Lowest level of a polyomino of 19 squares with repulsive walls

· · A · · ·
· · B · C D
· E F G H ·
I J K L M ·
N O P Q R ·
· S · · · ·

In the union of these 19 unit squares, a particle has the energy ∫|∇ψ|² + ∮αψ², so that ∂ψ/∂n + αψ = 0 on the boundary. Here α = 1 on every wall. Bound the lowest eigenvalue λ, in the continuum. Then bound the probabilities of some well-occupied squares.

Bounds, including those on probabilities, are rounded outwards (lower ones down, upper ones up). Gaps and the probabilities' ranges come from the printed bounds.

A constant ψ gives λ ≤ (1×26)/19 = 26/19. Along a straight run of squares, the energy per unit probability is at least the lowest level of an interval with the same length and end coefficients.

direction | runs | length | α at the ends | level ≥
along x | A, B, S | 1 | 1, 1 | 1.7070
along x | CD | 2 | 1, 1 | 0.7401
along x | EFGH | 4 | 1, 1 | 0.2899
along x | IJKLM, NOPQR | 5 | 1, 1 | 0.2087
along y | ABFKP | 5 | 1, 1 | 0.2087
along y | CHMR, EJOS | 4 | 1, 1 | 0.2899
along y | D | 1 | 1, 1 | 1.7070
along y | GLQ | 3 | 1, 1 | 0.4340
along y | IN | 2 | 1, 1 | 0.7401

No square's two runs are cheaper than K's, so slicing gives λ ≥ 0.4174.

From above, try a piecewise bilinear ψ with these corner values:

 ·  ·  1  1  ·  ·  ·
 ·  ·  3  3  2  3  2
 ·  6 10 11  8  5  1
 4 11 18 20 16  9  ·
 7 13 19 20 17  9  ·
 4  8 10 12 10  5  ·
 ·  3  3  ·  ·  ·  ·

Summed over A to S, ∫|∇ψ|² = (24 + 340 + 118 + 48 + 444 + 448 + 508 + 382 + 292 + 268 + 16 + 76 + 340 + 250 + 406 + 448 + 376 + 444 + 226)/6 = 909 and ∫ψ² = (156 + 1810 + 784 + 294 + 4776 + 8056 + 7060 + 3436 + 2902 + 8506 + 13348 + 12028 + 6022 + 2428 + 5824 + 8596 + 8020 + 4002 + 1408)/36 = 8288/3. The integral of ψ² is 3373/3 where α = 1. So λ ≤ 1525/2072 ≤ 0.7361.

Hersch's method gives each shared edge its own number p, and adds p∫ψ² over that edge to the energy on one side and −p∫ψ² on the other, which changes nothing in total. Each square then separates into intervals with these Robin coefficients at their ends (α at walls), and λ is at least the lowest square's level. The table gives each interval's two coefficients and its ground state, with rounded constants and coordinates measured within the square, and adds up the exact levels, each rounded down.

square | x ends: ground state | y ends: ground state | level ≥
A | (1, 1): cos(1.31x − 0.65) | (−1.008, 1): cosh(1.01(1−y) + 2.7) | 1.7070 − 1.0186 = 0.6884
B | (1, 1): cos(1.31x − 0.65) | (−1.009, 1.008): cosh(1.01(1−y) + 3.7) | 1.7070 − 1.0184 = 0.6886
C | (1, 1.008): cos(1.31x − 0.65) | (−1.01, 1): cosh(1.01(1−y) + 2.6) | 1.7128 − 1.0232 = 0.6896
D | (−1.008, 1): cosh(1.01(1−x) + 2.7) | (1, 1): cos(1.31y − 0.65) | −1.0186 + 1.7070 = 0.6884
E | (1, −0.249): sin(0.632x + 0.56) | (−0.322, 1): sin(0.538(1−y) + 0.49) | 0.3992 + 0.2893 = 0.6885
F | (0.249, 0.041): cos(0.523x − 0.44) | (−0.241, 1.009): sin(0.645(1−y) + 0.57) | 0.2732 + 0.4154 = 0.6886
G | (−0.041, 0.345): cos(0.513x + 0.080) | (−0.231, 1): sin(0.652(1−y) + 0.58) | 0.2627 + 0.4256 = 0.6883
H | (−0.345, 1): sin(0.504(1−x) + 0.47) | (−0.228, 1.01): sin(0.659(1−y) + 0.58) | 0.2536 + 0.4349 = 0.6885
I | (1, −0.606): sinh(0.433x + 0.46) | (0.111, 1): cos(0.936y − 0.12) | −0.1877 + 0.8766 = 0.6889
J | (0.606, −0.217): cos(0.477x − 0.90) | (0.163, 0.322): cos(0.679y − 0.24) | 0.2275 + 0.4606 = 0.6881
K | (0.217, 0.049): cos(0.504x − 0.41) | (0.21, 0.241): cos(0.659y − 0.31) | 0.2537 + 0.4343 = 0.6880
L | (−0.049, 0.345): cos(0.504x + 0.097) | (0.22, 0.231): cos(0.659y − 0.32) | 0.2536 + 0.4345 = 0.6881
M | (−0.345, 1): sin(0.504(1−x) + 0.47) | (0.223, 0.228): cos(0.659y − 0.33) | 0.2536 + 0.4345 = 0.6881
N | (1, −0.444): sin(0.307x + 0.30) | (1, −0.111): cos(0.771y − 0.91) | 0.0943 + 0.5944 = 0.6887
O | (0.444, −0.186): cos(0.402x − 0.84) | (1.008, −0.163): cos(0.726y − 0.95) | 0.1613 + 0.5268 = 0.6881
P | (0.186, 0.055): cos(0.482x − 0.37) | (1, −0.21): cos(0.675y − 0.98) | 0.2322 + 0.4560 = 0.6882
Q | (−0.055, 0.346): cos(0.498x + 0.11) | (1, −0.22): sin(0.665y + 0.59) | 0.2475 + 0.4416 = 0.6891
R | (−0.346, 1): sin(0.502(1−x) + 0.47) | (1, −0.223): sin(0.661y + 0.58) | 0.2520 + 0.4372 = 0.6892
S | (1, 1): cos(1.31x − 0.65) | (1, −1.008): cosh(1.01y + 2.7) | 1.7070 − 1.0186 = 0.6884

Hence λ ≥ 0.6880, set by K. Subdividing tightens this. Each row below uses the optimal p on its grid for the lower bound, and Rayleigh–Ritz with piecewise biquadratic functions for the upper one. Graded parts grow as 1:3:5:… from both ends.

parts per side | numbers p | functions | lower | upper | gap/upper | time
1 | 25 | 103 | 0.6884 | 0.6940 | 0.81% | 10 ms
2 equal | 126 | 357 | 0.6903 | 0.6931 | 0.40% | 20 ms
4 graded | 556 | 1321 | 0.69191 | 0.69266 | 0.11% | 60 ms
8 graded | 2328 | 5073 | 0.69238 | 0.69259 | 0.030% | 0.2 s
16 graded | 9520 | 19873 | 0.692525 | 0.692576 | 0.0074% | 1.1 s

Add a potential ±v where the ground state has probability P. As a trial state it gives λ(±v) ≤ λ ± vP, so with λ ≤ 0.692576, Hersch's lower bounds on λ(+v) and λ(−v) confine P.

place | v | λ(+v) ≥ | λ(−v) ≥ | proved range of P | best trial state
K | 0.05 | 0.699044 | 0.685845 | 12.9% to 13.5% | 13.2%
L | 0.05 | 0.698397 | 0.686474 | 11.6% to 12.3% | 11.9%
J | 0.05 | 0.696763 | 0.688113 | 8.3% to 9.0% | 8.6%
P | 0.05 | 0.696764 | 0.688128 | 8.3% to 8.9% | 8.6%